A lower bound on the ²P energy of Ag⁴⁰⁺ from three moments of the distance between electrons

In Ag⁴⁰⁺, N = 7 electrons move around a fixed nucleus of charge Z = 47. In atomic units their nonrelativistic Hamiltonian is H = Σ h_i + Σ 1/r_ij, with h = −½∇² − Z/r and the second sum over the 21 pairs. We bound E, the lowest energy with total spin S = 1/2, orbital angular momentum L = 1 and even parity, in the continuum and not just in a basis set. H conserves those and the z components of S and L, so we fix them all. States and levels of H always mean those of this sector. Working is shown rounded, but the final bounds have been verified in interval arithmetic from the exact integrals. Bounds on E are rounded outwards, and the windows between them come from the printed numbers. Some other working uses unrounded values, so its last digits may not match, and a number printed as zero may only be small.

Shells and pairs
The levels of h are −Z²/2n², which is −1104.5 for the K shell (1s) and −276.125 for the L shell (2s and 2p). Call everything orthogonal to them external, or X. There h ≥ −Z²/18 = −122.7. The lowest occupation of the shells is K²L⁵, with a one-electron energy of −(13/8)Z² = −3589.625. Its only ²P term comes from the configuration 1s² 2s 2p⁴.

The mean of any function of r₁₂ in a pair state is a combination of the direct and exchange radial integrals F^k and G^k of its k-th Legendre component. For Z = 1 these are:
integral | r₁₂ | 1/r₁₂ | 1/r₁₂²
F⁰(1s,1s) | 35/16 | 5/8 | 2/3
F⁰(1s,2s) | 1007/162 | 17/81 | 0.09007
G⁰(1s,2s) | −896/19683 | 16/729 | 512/10935
F⁰(1s,2p) | 2549/486 | 59/243 | 0.08833
G¹(1s,2p) | −896/2187 | 112/2187 | 256/3645
F⁰(2s,2s) | 2167/256 | 77/512 | 4/105
F⁰(2s,2p) | 2001/256 | 83/512 | 17/420
G¹(2s,2p) | −837/256 | 45/512 | 3/56
F⁰(2p,2p) | 1815/256 | 93/512 | 11/210
F²(2p,2p) | −165/256 | 45/512 | 2/21

They scale as 1/Z, Z and Z². Here are the pair states at Z = 47, with the mean number of pairs that the ²P term has in each.
pair | number | integrals | ⟨r₁₂⟩ | ⟨1/r₁₂⟩ | ⟨1/r₁₂²⟩
1s² ¹S | 1 | F⁰ | 0.04654 | 29.38 | 1473
1s2s ¹S | 1/2 | F⁰ + G⁰ | 0.1313 | 10.90 | 302.4
1s2s ³S | 3/2 | F⁰ − G⁰ | 0.1332 | 8.833 | 95.53
1s2p ¹P° | 2 | F⁰ + (1/3)G¹ | 0.1087 | 12.21 | 246.8
1s2p ³P° | 6 | F⁰ − (1/3)G¹ | 0.1145 | 10.61 | 143.4
2s² ¹S | 0 | F⁰ | 0.1801 | 7.068 | 84.15
2s2p ¹P° | 2 | F⁰ + (1/3)G¹ | 0.1431 | 8.996 | 128.9
2s2p ³P° | 2 | F⁰ − (1/3)G¹ | 0.1895 | 6.242 | 49.97
2p² ¹S | 1/3 | F⁰ + (2/5)F² | 0.1454 | 10.19 | 199.9
2p² ³P | 4 | F⁰ − (1/5)F² | 0.1536 | 7.711 | 73.63
2p² ¹D | 5/3 | F⁰ + (1/25)F² | 0.1503 | 8.702 | 124.1
The pairs 2s² ¹S and 2p² ¹S have the same symmetry. The element between them, −G¹(2s,2p)/√3, is 0.04016 for r₁₂ and −2.385 for 1/r₁₂.

The upper bound
Summed over the pairs, the repulsion is 29.38 + (1/2)·10.90 + (3/2)·8.833 + 2·12.21 + 6·10.61 + 2·8.996 + 2·6.242 + (1/3)·10.19 + 4·7.711 + (5/3)·8.702 = 215.4, so the hydrogenic state has the energy −3374.2. With Z − q in place of Z in its orbitals, it has −(13/8)(Z² − q²) + 4.582(Z − q). That is least at q = 1.41, and gives E ≤ −3377.4. Hydrogenic orbitals with the separate charges 46.6 for 1s, 45.1 for 2s and 44.1 for 2p, made orthogonal in order of n, give E ≤ −3379.5.

A first lower bound
Bazley's inequality says that 1/r₁₂ ≥ Π(Π r₁₂ Π)⁻¹Π for any projector Π on pair states. For each pair we may choose Π according to where the other electrons are, since that commutes with everything that acts on the pair. Take Π to project on the KK, KL or LL pair states, whichever makes the number of K electrons 2. The resulting Hamiltonian conserves the occupation of the shells. With two K electrons, each pair within the K and L shells keeps a repulsion of 1/⟨r₁₂⟩. The exception is 2s² ¹S with 2p² ¹S, whose 2 × 2 matrix has to be inverted. That gives them 5.917 and 7.331, with −1.635 between them. All other pairs keep nothing.

In K²L⁵ the repulsion kept is 21.49 + (1/2)·7.617 + (3/2)·7.506 + 2·9.201 + 6·8.734 + 2·6.987 + 2·5.277 + (1/3)·7.331 + 4·6.511 + (5/3)·6.653 = 171.5, which gives an energy of −3418.2. In K²L⁴X, the K and L electrons must have spin 0 or 1. Of such terms, 1s² 2s² 2p² with 1s² 2p⁴ ³P keeps the least repulsion, 21.49 + 7.617 + 3·7.506 + 9.201 + 3·8.734 + 5.917 + 6.987 + 3·5.277 + 6.511 = 122.3 in 1s² 2s² 2p², likewise 131.9 in 1s² 2p⁴, and −0.9 between them. The lower eigenvalue of that matrix is 122.2. In the same way, each other occupation that occurs in the sector has a floor under its energy.
occupation | one-electron energy ≥ | lowest term | repulsion kept | floor
K²L⁴X | −3436.2 | 1s² 2s² 2p² with 1s² 2p⁴ ³P | 122.2 | −3314.0
K²L³X² | −3282.8 | 1s² 2s² 2p with 1s² 2p³ ²P° | 86.4 | −3196.4
KL⁶ | −2761.2 | – | 0 | −2761.2
KL⁵X | −2607.8 | – | 0 | −2607.8
KL⁴X² | −2454.4 | – | 0 | −2454.4
L⁶X | −1779.5 | – | 0 | −1779.5
L⁵X² | −1626.1 | – | 0 | −1626.1
Of the remaining occupations that symmetry doesn't rule out, K²L²X³ has the lowest floor, −3072.3.
Every floor is higher, so E ≥ −3418.2.

Spending the spare energy
The other occupations have energy to spare, and we can trade it for more repulsion in the lowest one. Write V = 1/r₁₂, W = Π(Π r₁₂ Π)⁻¹Π and Q = 1 − Π. Bazley's inequality loses Δ = ΠVΠ − W. For any operator Y, expanding (1 − r₁₂Y)†V(1 − r₁₂Y) ≥ 0 gives V ≥ Y + Y† − Y†r₁₂Y. With Y = (1 − τ)W + τVΠ, that is V ≥ ΠVΠ − (1 − τ)²Δ + τ(QVΠ + ΠVQ). The last term takes the pair out of Π, and we remove it by completing a square with any κ > 0:
V ≥ ΠVΠ − (1 − τ)²Δ − τ²σ²/κ − κQ, where σ² = ΠV²Π − (ΠVΠ)².
The best τ is Δκ/(Δκ + σ²), which recovers τΔ. In return, a pair that is outside Π now attracts with strength κ. We use this only where the other electrons' shells are those of K²L⁵ less a pair in Π, with its own κ and τ for KK, KL and LL pairs, and keep Bazley's inequality elsewhere.

For example, 1s2p ³P° has Δ = 10.61 − 1/0.1145 = 1.88 and σ² = 143.4 − 10.61² = 30.8. For small κ a class of pairs recovers about κΔ²/σ². Summed over the pairs:
pairs | Δ | σ² | Δ²/σ²
KK | 7.89 | 610 | 0.10
KL | 20.9 | 499 | 0.88
LL | 15.1 | 285 | 0.80

Each other occupation pays for every pair whose removal leaves the same shells as removing a pair from K²L⁵. Its spare energy, the height of its floor above −3418.2, has to cover both that payment and the gain in the bound.
occupation | spare energy | payment
K²L⁴X | 104.1 | 2κ_KL + 4κ_LL
K²L³X² | 221.8 | κ_LL
KL⁶ | 656.9 | 6κ_KK + 15κ_KL
KL⁵X | 810.3 | κ_KK + 5κ_KL
KL⁴X² | 963.7 | κ_KL
L⁶X | 1639 | 6κ_KK
L⁵X² | 1792 | κ_KK

The occupation with the least to spare for each payment is K²L⁴X. A unit of its spare energy buys at first 0.88/2 = 0.44 from KL pairs or 0.80/4 = 0.20 from LL pairs. It pays nothing for KK pairs, so only the other occupations limit κ_KK. We optimize the prices in several forms, to two digits, and note which occupation has the least left over.
form | κ_KK | κ_KL | κ_LL | least left over | gain
all equal | 14 | 14 | 14 | K²L⁴X | 15.4
only KK pairs | 100 | 0 | 0 | KL⁶ | 4.4
only KK and KL pairs | 24 | 33 | 0 | KL⁶ | 14.0
only KK and LL pairs | 100 | 0 | 22 | K²L⁴X | 12.6
all free | 55 | 20 | 11 | K²L⁴X | 18.4

The proof
KK pairs: σ²/κ is 610/55 = 11.1, so take τ = 0.42 ≈ 7.89/(7.89 + 11.1). The loss is 0.58²·7.89 + 0.42²·11.1 = 4.61.
KL pairs: σ²/κ is 499/20 = 24.9, so take τ = 0.46 ≈ 20.9/(20.9 + 24.9). The loss is 0.54²·20.9 + 0.46²·24.9 = 11.4.
LL pairs: σ²/κ is 285/11 = 25.9, so take τ = 0.37 ≈ 15.1/(15.1 + 25.9). The loss is 0.63²·15.1 + 0.37²·25.9 = 9.55.
So K²L⁵ keeps a repulsion of 215.4 − 25.6 = 189.8, for an energy of −3399.8. After paying, the lowest other floors are −3314.0 − 2·20 − 4·11 = −3398.0 for K²L⁴X, −2761.2 − 6·55 − 15·20 = −3391.2 for KL⁶ and −3196.4 − 11 = −3207.4 for K²L³X².

Result
−3399.8 ≤ E ≤ −3379.5. The window of 20.3 is 9.4% of the hydrogenic state's repulsion, where Bazley's inequality alone left 38.7.